A bulk donor with Rashba coupling, in a Zeeman field

In effective atomic units, H = ½p² + 1.5(σ_xp_y − σ_yp_x) − 0.05σ_z − 1/r, with Pauli matrices σ. Enclose E, the lowest level with J_z = L_z + σ_z/2 = 3/2 and even parity in z, in the 3D continuum.

Bounds, including intermediate ones, are rounded outwards (lower ones down, upper ones up). Gaps and percentages come from the printed numbers.

Without the attraction, H₀ has the lowest band ½p² − √((1.5p_y)² + (1.5p_x)² + 0.05²). At its minimum the spin makes an angle with the field whose cosine is 1/45, and the energy is E₀ = −1.5²/2 − 0.05²/4.5 ≈ −1.12556.

Absorbing the coupling into a matrix gauge field costs at most (2.25 + 2.25)/2, so the diamagnetic inequality gives E ≥ −0.5 − 2.25 − 0.05 = −2.8. Giving 0.125p² to the attraction puts its lowest level in this sector, n = 2, at −0.125/0.25. Then the band of H₀ − 0.125p² starts at −1.5²/1.5 − 0.75·0.05²/4.5 ≥ −1.5005. Together, E ≥ −2.0005. From above, the trial function r e^(−λr) with nℓ, m, spin = 2p, 1, ↑ has ⟨H⟩ = 0.5λ² − 0.5λ − 0.05, and λ = 0.5 gives E ≤ −0.175.

To prove E ≥ ε, show that H − ε has no negative eigenvalue. For a share t of the kinetic energy, write H − ε = [t(p² + λ²)/2 − 1/r] + W. The bracket is diagonal in the Sturmians, which are Coulomb functions with the common exponent λ and ⟨1/r⟩ = 1. Its entries are tλn − 1, with n = radial nodes + ℓ + 1, so only the first few are negative. If W ≥ 0, then W ≥ WP(PWP)⁻¹PW for any projector P (Aronszajn), and with P on a few Sturmians that leaves a finite matrix. For one function φ, with w = ⟨s, Wφ⟩ on each Sturmian s, the determinant changes sign, so that one negative eigenvalue is lifted, if ⟨φ, Wφ⟩ + Σw²/(tλn − 1) < 0. Sturmians left out of a table have w = 0.

Take t = 0.202, λ = 2 and ε = −1.82. Then the band of H₀ − 0.101p² starts at −1.5²/1.596 − 0.798·0.05²/4.5 ≥ −1.41022. That is at least ε + tλ²/2 = −1.416, so W ≥ 0. For the single Sturmian φ with nℓ, m, spin = 2p, 1, ↑,
  Wφ = [3.192/r − 0.18 + 1.5(σ_xp_y − σ_yp_x) − 0.05σ_z]φ.
The table has each operator's element between s and φ at λ = 1. By scaling, w is their sum with the weights −0.18/2 = −0.09, 1.5 and −0.05/2 = −0.025, plus 3.192 for s = φ.
s (nℓ, m, spin) | overlap | σ_xp_y − σ_yp_x | σ_z | w | tλn − 1 | w²/(tλn − 1)
2p, 1, ↑ | 2 | 0 | 2 | 2.962 | −0.192 | −45.70
3p, 1, ↑ | −1 | 0 | −1 | 0.1150 | 0.212 | 0.06238
3d, 2, ↓ | 0 | −2 | 0 | −3.000 | 0.212 | 42.45
The last column and ⟨φ, Wφ⟩ = 2.962 add up to −0.23 < 0. That lifts the bracket's only negative entry, so E ≥ −1.82.

A mixture φ = Σ c·s does better, at t = 0.19, λ = 1.8 and ε = −1.73. Then the band of H₀ − 0.095p² starts at −1.5²/1.62 − 0.81·0.05²/4.5 ≥ −1.38934. That covers ε + tλ²/2 = −1.4222. With ⟨X⟩ for ⟨s, Xφ⟩ at λ = 1.8,
  w = ⟨s, Wφ⟩ = 1.458·n·c + 0.11⟨1⟩ + 1.5⟨σ_xp_y − σ_yp_x⟩ − 0.05⟨σ_z⟩.
s (nℓ, m, spin) | c | ⟨1⟩ | ⟨σ_xp_y − σ_yp_x⟩ | ⟨σ_z⟩ | w | tλn − 1 | w²/(tλn − 1)
2p, 1, ↑ | 8 | 8.889 | −10.00 | 8.889 | 8.861 | −0.316 | −248.5
3p, 1, ↑ | 0 | −4.444 | 0 | −4.444 | −0.2666 | 0.026 | 2.734
3d, 2, ↓ | 5 | 8.333 | −16.00 | −8.333 | −0.7967 | 0.026 | 24.41
4p, 1, ↑ | 0 | 0 | 3.162 | 0 | 4.743 | 0.368 | 61.13
4d, 2, ↓ | 0 | −3.402 | 0 | 3.402 | −0.5443 | 0.368 | 0.8051
4f, 1, ↑ | 0 | 0 | −3.873 | 0 | −5.810 | 0.368 | 91.73
Here Σ cw = 66.90 and the last column sums to −67.69. Their total is negative, so E ≥ −1.73.

Now P takes all Sturmians with n ≤ N. The upper bound is Rayleigh–Ritz's in the same shells, with its own λ, and both are checked in interval arithmetic.
N | functions | λ | t | lower | upper | gap/binding | seconds, given λ
2 | 1 | 1.9 | 0.22 | −1.84 | −0.1 | 3.9 | 0.009
3 | 3 | 1.8 | 0.192 | −1.71 | −1.35 | 0.80 | 0.01
4 | 6 | 1.8 | 0.173 | −1.646 | −1.45 | 0.44 | 0.01
6 | 15 | 1.8 | 0.156 | −1.590 | −1.556 | 0.076 | 0.01
8 | 28 | 1.8 | 0.153 | −1.5770 | −1.5718 | 0.012 | 0.01
11 | 55 | 1.8 | 0.152 | −1.57484 | −1.57458 | 5.8e-4 | 0.02
15 | 105 | 1.8 | 0.152 | −1.5747232 | −1.5747191 | 9.1e-6 | 0.03
21 | 210 | 1.8 | 0.15 | −1.5747214502 | −1.5747214435 | 1.5e-8 | 0.04
λ and t are only roughly tuned in each row, so a row can do worse than an earlier bound. With E₀ = −1013/900, the binding energy obeys 0.4491658879 ≤ E₀ − E ≤ 0.4491658947, and relative gaps use its lower end. The earlier lower bounds fall short of the best upper one by 273% (diamagnetic inequality), 95% (shared kinetic energy), 55% (one-function projection) and 35% (mixture).

Perturbation theory from −1/8 adds −0.05 at first order, and −4.5 (ℓ = 2) at second order. Its total, −4.68, is below the best lower bound by 691% of the binding energy.

Keeping only the lowest angular momenta, at N = 11 and the same λ, with t searched afresh:
max ℓ | its weight in ψ at N = 21 (uncertified) | lower | upper
1 | 0.4193 | −1.84 | −0.1
2 | 0.4084 | −1.70 | −1.43
3 | 0.0923 | −1.637 | −1.504
4 | 0.0534 | −1.600 | −1.555
5 | 0.0156 | −1.586 | −1.5653

The best Ritz function's moments (uncertified), with the first trial's in brackets, are ⟨1/r⟩ ≈ 0.638 (0.250), ⟨r⟩ ≈ 1.90 (5.00), ⟨σ_xp_y − σ_yp_x⟩ ≈ −1.67 (0) and ⟨σ_z⟩ ≈ 0.0596 (1.00).

Other levels, bounded the same way:
sector | level | lower | upper | level − E ≥ | ≤
J_z = 1/2, even in z | 1 | −1.97294 | −1.97293 | −0.39822 | −0.39820
J_z = −1/2, even in z | 1 | −1.95871 | −1.95870 | −0.38399 | −0.38397
J_z = −3/2, even in z | 1 | −1.57088 | −1.57087 | 0.00384 | 0.00386

The sector's lowest level of H + gσ_z is concave in g, and its slope is the mean ⟨σ_z⟩. So the chords between lower bounds at ±g and E ≤ −1.5747214435 enclose that mean.
g | lower at g | lower at −g | mean ≥ | ≤
0.01 | −1.5741468248 | −1.5753382835 | 0.0574 | 0.0617
0.002 | −1.5746031482 | −1.5748414405 | 0.05914 | 0.06000
0.0002 | −1.5747095440 | −1.5747333732 | 0.05949 | 0.05965